BHe⁶⁺ at a bond length of 3, lowest π state: bounding the mean distance from the nucleus of charge 2 from both sides by a moment bootstrap

An electron moves around two fixed nuclei on the z axis: A, of charge 5, at z = −1.5, and B, of charge 2, at z = 1.5. The boron nucleus is A, not B. The electron's distances are a from A and b from B. E is the lowest level with angular momentum 1 about the z axis. In atomic units, without the constant Coulomb energy between A and B,
  H = −∇²/2 + V, with V = −5/a − 2/b.
Take it as known from a trial state that E ≤ −3.77946. The trial state's other means are not bounds, however. The task is to bound the mean distance from the nucleus of charge 2 in the exact state, without a basis set.

The configurations are |a − b| ≤ 3 ≤ a + b. Let c = (a² + b² − 9)/(2ab), the cosine of the angle between the directions to A and B. The lowest state is unique and has no nodes beyond those that its symmetry forces, so it is χ times a function of a and b, where χ = x + iy. As ∇²χ = 0, ∇²(χf) = χΔf, where Δf = ∇²f + 2∇χ·∇f/χ. Then
  |∇a|² = 1, |∇b|² = 1, ∇a·∇b = c, Δa = 4/a, Δb = 4/b.
The quantity to bound is the mean of O = b. In the trial state, which comes from a large variational calculation, this mean is about 3.107 (computed).

Let ψ be the lowest state, ⟨X⟩ the mean of X with weight |ψ|², and g = ∇ ln(ψ/χ). For any function f, ⟨f(H − E)⟩ = 0, which after integrating by parts reads
  ⟨f|g|²/2 + f(V − E) − Δf/4⟩ = 0.
For any vector field Y, integrating by parts gives
  ⟨Y·g + div Y/2⟩ = 0,
where div includes the weight |χ|², so that div(h∇v) = ∇h·∇v + hΔv. Here Y and ∇f must stay bounded near the charges, have no jumps, and grow at most like a power, so that no boundary term is left. The bootstrap keeps a few of these identities, forgets that they come from a wave function, and allows any probability distribution of the configuration and of g that satisfies them. The bound is the most extreme mean of any allowed distribution. An identity that this distribution already satisfies can't improve it alone. One that it violates may not either, if other distributions tie with it. To prove a bound, add the identities with multipliers, so that f and Y become sums. Completing the square in g gives
  ⟨f(V − E) − Δf/4 + div Y/2 − |Y|²/(2f)⟩ ≤ 0, provided that f ≥ 0.
As f ≥ 0, this stays true with E raised to −3.77946. Call the function in these brackets U. Then if O + U ≥ C everywhere, ⟨O⟩ ≥ C, and if O − U ≤ C everywhere, ⟨O⟩ ≤ C. “Proved” means that this was verified rigorously for all configurations by Bernstein subdivision. Proved bounds are rounded outwards. Limits are for ε → 0⁺, and a vanishing probability can still add to a mean that is large there. The distributions are rounded, so they meet even the kept identities only to within about 3% of their terms.

Each round scans a list of 27 simple identities (26 for the upper bound) for single additions, taking each f with its matching Y. It also looks for groups, by adding all the identities up to some degree and, if they gain, dropping the least useful in turn. It sets aside additions that gain too little, are numerically doubtful, or would bring more than 6 new identities or 14 in all. Of the rest it keeps the one with the largest estimate of ln(old gap/new gap)/(n + 1), even if another has a better bound. Here n is the number of identities added, and the gap is to the trial state's mean of O. Any other additions shown are picked afterwards, and only if their bounds are worse and don't nearly tie. The tests on the distributions also come afterwards, and play no part in the choice.

First the lower bound. Start with (1), (2) and (3):
  (1) f = 1: ⟨|g|²⟩/2 − 5⟨1/a⟩ − 2⟨1/b⟩ − E = 0.
  (2) Y = ∇a: ⟨∇a·g⟩ + 2⟨1/a⟩ = 0.
  (3) Y = ∇b: ⟨∇b·g⟩ + 2⟨1/b⟩ = 0.
With f = 0.028 and Y = 0.07∇a + 0.09∇b, ⟨O⟩ ≥ 0.3 is proved.
The allowed distribution with the smallest ⟨O⟩ is about this one (computed), which no wave function has:
  probability 1 at a = 3.35, b = 0.35 (on the axis, on the side of B), with g = −2.5∇a − 3.21∇b
  probability 2.5ε at a = ε, b = 3 + ε (at A), with g = −2.5∇a − 3.21∇b

Round 1. Some of the candidate identities, tested on this distribution with E = −3.77946:
  (4) f = a²: ⟨a²|g|²⟩/2 − 5/2 − 2⟨a²/b⟩ − 5⟨a⟩ − E⟨a²⟩ = 0.
    Here the left side is 183 − 3 − 64 − 17 + 42 ≈ 141.
  (5) Y = a²∇a: ⟨a²∇a·g⟩ + 3⟨a⟩ = 0.
    Here the left side is −64.1 + 10.1 ≈ −54.0.
  (6) Y = a²∇b: ⟨a²∇b·g⟩ + 2⟨a²/b⟩ + ⟨ac⟩ = 0.
    Here the left side is −64.1 + 64.1 + 3.4 ≈ 3.4.
  (7) f = a: ⟨a|g|²⟩/2 − ⟨1/a⟩ − 5 − 2⟨a/b⟩ − E⟨a⟩ = 0.
    Here the left side is 54.6 − 2.8 − 5.0 − 19.1 + 12.7 ≈ 40.4.
  (8) Y = a∇a: ⟨a∇a·g⟩ + 5/2 = 0.
    Here the left side is −19.1 + 2.5 ≈ −16.6.
  (9) Y = a∇b: ⟨a∇b·g⟩ + 2⟨a/b⟩ + ⟨c⟩/2 = 0.
    Here the left side is −19.1 + 19.1 + 0.5 ≈ 0.5.
Adding identities to those kept so far would give (computed):
  (4), (5) and (6): ⟨O⟩ ≥ 2.85
  (7), (8) and (9): ⟨O⟩ ≥ 2.73
Keep (4), (5) and (6). Leaving one of them out would give, for example (computed):
  (4) and (5) alone: ⟨O⟩ ≥ 1.46
With f = 1.95 + 0.022a² and Y = (5 − 0.2a²)∇a + (0.36 + 0.26a²)∇b, ⟨O⟩ ≥ 2.84 is proved.

Round 2. Some of the candidate identities:
  (10) Y = b∇b: ⟨b∇b·g⟩ + 5/2 = 0.
  (11) f = b: ⟨b|g|²⟩/2 − ⟨1/b⟩ − 2 − 5⟨b/a⟩ − E⟨b⟩ = 0.
  (12) Y = b∇a: ⟨b∇a·g⟩ + 2⟨b/a⟩ + ⟨c⟩/2 = 0.
  (13) Y = b²∇a: ⟨b²∇a·g⟩ + 2⟨b²/a⟩ + ⟨bc⟩ = 0.
Adding identities to those kept so far would give (computed):
  (10): ⟨O⟩ ≥ 2.859
  (10), (11) and (12): ⟨O⟩ ≥ 2.982
  (13): ⟨O⟩ ≥ 2.942
  (12): ⟨O⟩ ≥ 2.942
  (9) and (11): ⟨O⟩ ≥ 2.991
Keep (9) and (11). Leaving one of them out would give, for example (computed):
  (9) alone: ⟨O⟩ ≥ 2.939
  (11) alone: ⟨O⟩ ≥ 2.938
With f = 1.91 − 0.09b + 0.006a² and Y = (4.1 − 0.15a²)∇a + (0.28 + 0.16a + 0.14a²)∇b, ⟨O⟩ ≥ 2.986 is proved.
The allowed distribution with the smallest ⟨O⟩ is about this one (computed), which no wave function has:
  probability 0.704 at a = 0.77, b = 2.77 (on the side of A), with g = −2.41∇a − 0.29∇b
  probability 0.25 at a = 0.91, b = 3.91 (on the axis, on the side of A), with g = −2.54∇a − 0.35∇b
  probability 0.034 at a = 3.6, b = 0.8 (on the side of B), with g = −1.13∇a − 1.39∇b
  probability 0.011 at a = 0.25, b = 3.25 (on the axis, on the side of A), with g = −2.53∇a − 0.2∇b
  probability 0.001 at a = 9.1, b = 8.9 (on the side of B), with g = 5.18∇a − 8.3∇b
  probability 0.029ε² at a = 1/ε, b = 1/ε + 3 (far away, on the axis, on the side of A), with g = 25∇a − 23.3∇b

Round 3. Some of the candidate identities, tested on this distribution with E = −3.77946:
  (12) as above.
    Here the left side is −7.61 + 7.52 + 0.08 ≈ −0.01.
  (8) as above.
    Here the left side is −2.24 + 2.50 ≈ 0.26.
  (14) f = a²b: ⟨a²b|g|²⟩/2 − ⟨a²/b⟩ − 5⟨b⟩/2 − 2⟨a²⟩ − 5⟨ab⟩ − ⟨ac⟩ − E⟨a²b⟩ = 0.
    Here the left side tends to +∞.
  (15) Y = a²b∇b: ⟨a²b∇b·g⟩ + 5⟨a²⟩/2 + ⟨abc⟩ = 0.
    Here the left side tends to +∞.
  (16) Y = a²b∇a: ⟨a²b∇a·g⟩ + 3⟨ab⟩ + ⟨a²c⟩/2 = 0.
    Here the left side tends to +∞.
  (10) as above.
    Here the left side is −2.77 + 2.50 ≈ −0.27.
Adding identities to those kept so far would give (computed):
  (12): no gain (meaning under about 1% of what is left to gain)
  (8): ⟨O⟩ ≥ 2.997
  (14), (15) and (16): ⟨O⟩ ≥ 3.068
  (10): no gain
Keep (14), (15) and (16). Leaving one of them out would give, for example (computed):
  (14) and (15) alone: ⟨O⟩ ≥ 2.996
  (14) and (16) alone: ⟨O⟩ ≥ 3.010
With f = 4.791 − 0.14b − 0.0646a² + 0.0401a²b and Y = (10.93 − 0.56a² + 0.2a²b)∇a + (0.348 + 0.45a + 0.3a² − 0.09a²b)∇b, ⟨O⟩ ≥ 3.065 is proved.
The allowed distribution with the smallest ⟨O⟩ is about this one (computed), which no wave function has:
  probability 0.396 at a = 1.46, b = 3.22 (on the side of A), with g = −2.48∇a − 0.23∇b
  probability 0.3 at a = 0.66, b = 3.66 (on the axis, on the side of A), with g = −2.55∇a − 0.15∇b
  probability 0.29 at a = 0.76, b = 2.29 (on the side of A), with g = −2.42∇a − 0.17∇b
  probability 0.008 at a = 0.05, b = 2.95 (between A and B, on the side of A), with g = −2.5∇a − 0.085∇b
  probability 0.006 at a = 3.5, b = 0.9 (on the side of B), with g = −1.45∇a − 1.07∇b
  probability 0.089ε³ at a = 1/ε + 3, b = 1/ε (far away, on the axis, on the side of B), with g = −4.99∇a + 2.24∇b

Round 4. Some of the candidate identities, tested on this distribution with E = −3.77946:
  (12) as above.
    Here the left side is −7.81 + 7.77 + 0.09 ≈ 0.05.
  (10) as above.
    Here the left side is −3.03 + 2.50 ≈ −0.53.
  (8) as above.
    Here the left side is −2.56 + 2.50 ≈ −0.06.
  (17) Y = b²∇b: ⟨b²∇b·g⟩ + 3⟨b⟩ = 0.
    Here the left side is −12.3 + 9.2 ≈ −3.1.
Adding identities to those kept so far would give (computed):
  (12): ⟨O⟩ ≥ 3.082
  (10): ⟨O⟩ ≥ 3.072
  (10) and (12): ⟨O⟩ ≥ 3.089
  (8): ⟨O⟩ ≥ 3.073
  (17): ⟨O⟩ ≥ 3.071
Keep (10) and (12). With f = 4.7907 − 0.906b − 0.1436a² + 0.0587a²b and Y = (11.183 − 2b − 0.72a² + 0.24a²b)∇a + (−0.092 + 0.33a − 0.017b + 0.28a² − 0.08a²b)∇b, ⟨O⟩ ≥ 3.0887 is proved.

Now the upper bound. Start with (1), (2) and (3).
No bound is found with these alone, so the search first adds (10), (11) and (12).
With f = 1.361b and Y = (0.0111 + 3.4b)∇a + (0.802 − 0.05b)∇b, ⟨O⟩ ≤ 3.139 is proved.
The allowed distribution with the largest ⟨O⟩ is about this one (computed), which no wave function has:
  probability 0.837 at a = 1.5, b = 3.3 (on the side of A), with g = −2.5∇a − 0.14∇b
  probability 0.13 at a = 0.17, b = 2.83 (between A and B, on the side of A), with g = −2.5∇a − 0.17∇b
  probability 0.033 at a = 3.25, b = 0.25 (on the axis, on the side of B), with g = −2.53∇a − 2.32∇b

Round 1. Some of the candidate identities, tested on this distribution with E = −3.77946:
  (18) f = a³: ⟨a³|g|²⟩/2 − 9⟨a⟩/2 − 2⟨a³/b⟩ − 5⟨a²⟩ − E⟨a³⟩ = 0.
    Here the left side is 22.6 − 6.2 − 10.8 − 11.2 + 15.0 ≈ 9.4.
  (19) Y = a³∇a: ⟨a³∇a·g⟩ + 7⟨a²⟩/2 = 0.
    Here the left side is −12.7 + 7.8 ≈ −4.9.
  (20) Y = a³∇b: ⟨a³∇b·g⟩ + 2⟨a³/b⟩ + 3⟨a²c⟩/2 = 0.
    Here the left side is −8.8 + 10.8 + 1.7 ≈ 3.7.
  (9) as above.
    Here the left side is −1.96 + 1.63 + 0.13 ≈ −0.20.
  (21) f = ab: ⟨ab|g|²⟩/2 − ⟨a/b⟩ − ⟨b/a⟩ − 2⟨a⟩ − 5⟨b⟩ − ⟨c⟩/2 − E⟨ab⟩ = 0.
    Here the left side is 14.1 − 0.8 − 4.0 − 2.8 − 15.7 − 0.1 + 16.0 ≈ 6.7.
  (22) Y = ab∇a: ⟨ab∇a·g⟩ + 5⟨b⟩/2 + ⟨ac⟩/2 = 0.
    Here the left side is −10.9 + 7.8 + 0.3 ≈ −2.8.
  (23) Y = ab∇b: ⟨ab∇b·g⟩ + 5⟨a⟩/2 + ⟨bc⟩/2 = 0.
    Here the left side is −4.90 + 3.46 + 0.40 ≈ −1.04.
  (4) as above.
    Here the left side is 10.3 − 2.5 − 3.9 − 6.9 + 8.4 ≈ 5.4.
  (5) as above.
    Here the left side is −6.52 + 4.15 ≈ −2.37.
  (6) as above.
    Here the left side is −3.91 + 3.93 + 0.61 ≈ 0.63.
Adding identities to those kept so far would give (computed):
  (18), (19) and (20): ⟨O⟩ ≤ 3.121
  (9): ⟨O⟩ ≤ 3.137
  (21), (22) and (23): ⟨O⟩ ≤ 3.135
  (4), (5) and (6): ⟨O⟩ ≤ 3.127
Keep (18), (19) and (20). Leaving one of them out would give, for example (computed):
  (18) and (20) alone: ⟨O⟩ ≤ 3.123
  (18) and (19) alone: ⟨O⟩ ≤ 3.135
With f = 0.025 + 1.338b + 0.00005a³ and Y = (0.2 + 3.3b − 0.0047a³)∇a + (0.646 − 0.006b + 0.0046a³)∇b, ⟨O⟩ ≤ 3.1218 is proved.

Round 2. Some of the candidate identities:
  (24) f = ab²: ⟨ab²|g|²⟩/2 − 5⟨a⟩/2 − ⟨b²/a⟩ − 2⟨ab⟩ − 5⟨b²⟩ − ⟨bc⟩ − E⟨ab²⟩ = 0.
  (25) Y = ab²∇b: ⟨ab²∇b·g⟩ + 3⟨ab⟩ + ⟨b²c⟩/2 = 0.
  (26) Y = ab²∇a: ⟨ab²∇a·g⟩ + 5⟨b²⟩/2 + ⟨abc⟩ = 0.
Adding identities to those kept so far would give (computed):
  (13): ⟨O⟩ ≤ 3.1209
  (9): ⟨O⟩ ≤ 3.1198
  (6): no gain
  (24), (25) and (26): ⟨O⟩ ≤ 3.1132
Keep (24), (25) and (26). Leaving one of them out would give, for example (computed):
  (24) and (25) alone: ⟨O⟩ ≤ 3.1183
  (24) and (26) alone: ⟨O⟩ ≤ 3.1141
With f = 0.2845 + 0.9054b − 0.0094a³ + 0.0138ab² and Y = (0.966 + 2.2b − 0.03a³ + 0.035ab²)∇a + (0.422 − 0.027b + 0.004a³ + 0.003ab²)∇b, ⟨O⟩ ≤ 3.1134 is proved.
The allowed distribution with the largest ⟨O⟩ is about this one (computed), which no wave function has:
  probability 0.4769 at a = 0.55, b = 3.06 (on the side of A), with g = −2.52∇a − 0.11∇b
  probability 0.24 at a = 1.13, b = 3.17 (on the side of A), with g = −2.52∇a − 0.11∇b
  probability 0.21 at a = 1.64, b = 3.67 (on the side of A), with g = −2.5∇a − 0.11∇b
  probability 0.073 at a = 1.3, b = 1.7 (between A and B, on the side of A), with g = −2.57∇a − 0.21∇b
  probability 0.0001 at a = 3.05, b = 0.05 (on the axis, on the side of B), with g = −3.56∇a − 8.46∇b
  probability 0.04ε³ at a = 1/ε, b = 1/ε + 3 (far away, on the axis, on the side of A), with g = −1.14∇a − 1.59∇b

Round 3. Some of the candidate identities, tested on this distribution with E = −3.77946:
  (5) as above.
    Here the left side is −2.90 + 2.92 ≈ 0.02.
  (8) as above.
    Here the left side is −2.47 + 2.50 ≈ 0.03.
  (7) as above.
    Here the left side is 3.16 − 1.26 − 5.00 − 0.65 + 3.68 ≈ −0.07.
Adding identities to those kept so far would give (computed):
  (5): no gain
  (7) and (8): ⟨O⟩ ≤ 3.1106
Keep (7) and (8). Leaving one of them out would give, for example (computed):
  (8) alone: ⟨O⟩ ≤ 3.1129
  (7) alone: ⟨O⟩ ≤ 3.1129
With f = 1.247 − 0.406a + 0.6808b − 0.00067a³ + 0.0361ab² and Y = (3.023 − a + 1.72b − 0.0009a³ + 0.09ab²)∇a + (0.4199 − 0.058b − 0.0017a³ + 0.01ab²)∇b, ⟨O⟩ ≤ 3.1108 is proved.

Together, 3.0887 ≤ ⟨O⟩ ≤ 3.1108.